Delsarte–Yudin bounds for 43 axes on ℝP³ with the long-range repulsion −r

N = 43 undirected axes in ℝ⁴ act as classical particles. Two at an angle θ have the distance r = sin θ. (As unit quaternions they are orientations of a rigid body, and θ is half the rotation angle.) The energy E sums −r over all 903 pairs, and E₀ is its minimum.

Bounds are rounded outwards (lower ones down, upper ones up). Gaps come from the printed bounds.

With t = cos²θ, a pair has f(t) = −(1 − t)^(1/2). The zonal polynomials of ℝP³ are P₁ = (4t − 1)/3, P₂ = (16t² − 12t + 1)/5, P₃ = (64t³ − 80t² + 24t − 1)/7, P₄ = (256t⁴ − 448t³ + 240t² − 40t + 1)/9, P₅ = (1024t⁵ − 2304t⁴ + 1792t³ − 560t² + 60t − 1)/11, … By the addition theorem, each structure factor S_k = 1 + (2/43) Σ_pairs P_k(t) is a sum of squares. For h = Σ c_k P_k,
E = 924.5 c₀ − 21.5 h(1) + Σ_pairs (f − h) + 21.5 Σ_(k≥1) c_k S_k,
so E₀ ≥ 924.5 c₀ − 21.5 h(1) if h ≤ f and c₁, c₂, … ≥ 0.

Where should h touch f? The uniform moments are ⟨t^j⟩ = 1/4, 1/8, 5/64, 7/128, 21/512, … If S₁ to S_m vanished, a particle's 42 partners would have Σ t^j = 43⟨t^j⟩ − 1 = 39/4, 35/8, 151/64, 173/128, 391/512, … up to j = m. Rule m, the Gauss or Radau quadrature for these sums, puts w partners at each root t of a polynomial. As f's derivatives are nonnegative, its Hermite interpolant there is an h ≤ f. Each has c_k ≥ 0, and proves E₀ ≥ 21.5 Σ w f. The last column is the rule's own 1 + Σ w P_(m+1)(t), which no real configuration can make negative. All entries are calculated from the unrounded t and w.
m | polynomial | t (w) | f(t) | lower bound | S_(m+1)
1 | 56t − 13 | 0.232 (42) | −0.8763 | −791.3 | −6.8
2 | t(78t − 35) | 0 (20.27), 0.449 (21.73) | −1.000, −0.7425 | −782.70 | −3.6
3 | 528t² − 336t + 23 | 0.078 (28.52), 0.558 (13.48) | −0.9602, −0.6646 | −781.402 | −1.2
4 | t(368t² − 272t + 33) | 0 (10.42), 0.153 (20.22), 0.586 (11.36) | −1.000, −0.9203, −0.6433 | −781.2761 | 2.2
At m = 5, 512t³ − 80t² − 144t + 13 has a root outside (0, 1). Rule 4 has S₆ = 3.1, S₇ = −2.1, S₈ = 2.1, S₉ = 0.81, S₁₀ = 1.6.

For an explicit h of degree 4, round the nodes to 0, 0.15, 0.15, 0.6, 0.6 (doubled where h is tangent). Calculated unrounded and shown to 7 decimals, f's divided differences are
order 0: −1, −0.9219544, −0.9219544, −0.6324555, −0.6324555
order 1: 0.5203037, 0.5423261, 0.6433309, 0.7905694
order 2: 0.1468163, 0.2244551, 0.3271967
order 3: 0.1293979, 0.2283147
order 4: 0.1648613
h = −1 + 0.5203037t + 0.1468163t(t − 0.15) + 0.1293979t(t − 0.15)² + 0.1648613t(t − 0.15)²(t − 0.6)
= −1 + 0.4989671t + 0.1413814t² − 0.0189773t³ + 0.1648613t⁴
= −0.8500523 + 0.4998414 P₁ + 0.1011676 P₂ + 0.0294798 P₃ + 0.0057959 P₄.
Here f − h = t(t − 0.15)²(t − 0.6)² f⁽⁵⁾(ξ)/120 ≥ 0, h(1) = −0.213768 and E₀ ≥ −781.278.

Rule 4 violates S₇ ≥ 0. Linear programs go further, with h ≤ f proved in interval arithmetic.
degree | k > 4 held at S_k ≈ 0 | nearest shells t (w) with w ≥ 0.01, uncertified | lower bound | next S_k ≤ −0.002 (k ≤ 18) | seconds
7 | 7 | 0.028 (16.34), 0.193 (14.73), 0.591 (10.93) | −781.2678 | S₈ = −0.51 | 0.06
8 | 7, 8 | 0.063 (14.14), 0.218 (11.38), 0.592 (10.77) | −781.2658 | S₁₁ = −0.080 | 0.06
11 | 7, 8, 11 | 0.065 (13.75), 0.219 (11.26), 0.592 (10.77) | −781.2658 | – | 0.07

The best of 1000 numerical descents has, numerically, 43 inequivalent sites, with t from 2×10⁻⁶ to 0.678. Its verified energy gives −781.2658 ≤ E₀ ≤ −781.2419. Random positions average −766.49, so the correlation energy (the amount that the upper bound saves) is 14.75. Relative to the correlation energy, the gap is 68% at degree 1, 9.9% at 2, 1.1% at 3, 0.23% at 4, 0.18% at 7, 0.16% at 8 and 0.16% at 11.

Of the remaining gap of 0.0239, Σ (f − h) supplies 48.1% (all shares are uncertified, and from unrounded values). Here the trial's pairs are assigned to the relaxed optimum's nearest shell in t:
r | partners, relaxed | partners, trial | share of gap
0.638 | 10.8 | 11.53 | 44.6%
0.884 | 11.3 | 8.09 | 3.3%
0.967 | 13.7 | 15.44 | 0.2%
0.999 | 6.22 | 6.93 | under 0.1%
The S_k supply 51.9%. Forbidding P_k at degree 11 adds the last column to the relative gap. A 0 means zero within the solvers' tolerance.
k | c_k | relaxed S_k | trial S_k | share of gap | loss
1 | 0.500 | 0 | 7.8×10⁻⁷ | under 0.1% | 687%
2 | 0.101 | 0 | 0.00018 | 1.6% | 58%
3 | 0.0295 | 0 | 0.0018 | 4.9% | 9.4%
4 | 0.00602 | 0 | 0.020 | 10.9% | 0.72%
5 | 0 | 2.5 | 2.9 | 0% | 0
6 | 0 | 1.8 | 0.97 | 0% | 0
7 | 0.000458 | 0 | 0.53 | 21.8% | 0.070%
8 | 0.000227 | 0 | 0.57 | 11.8% | 0.013%
9 | 0 | 1.8 | 1.2 | 0% | 0
10 | 0 | 1.9 | 1.4 | 0% | 0
11 | 1.13×10⁻⁵ | 0 | 0.92 | 0.9% | 0.00012%

No slack term can exceed the gap, so a ground state has every r ≥ 0.32 (by interval bounds on the last f − h; the trial's least is 0.568) and S₁ ≤ 0.0239/(21.5c₁) ≤ 0.0023.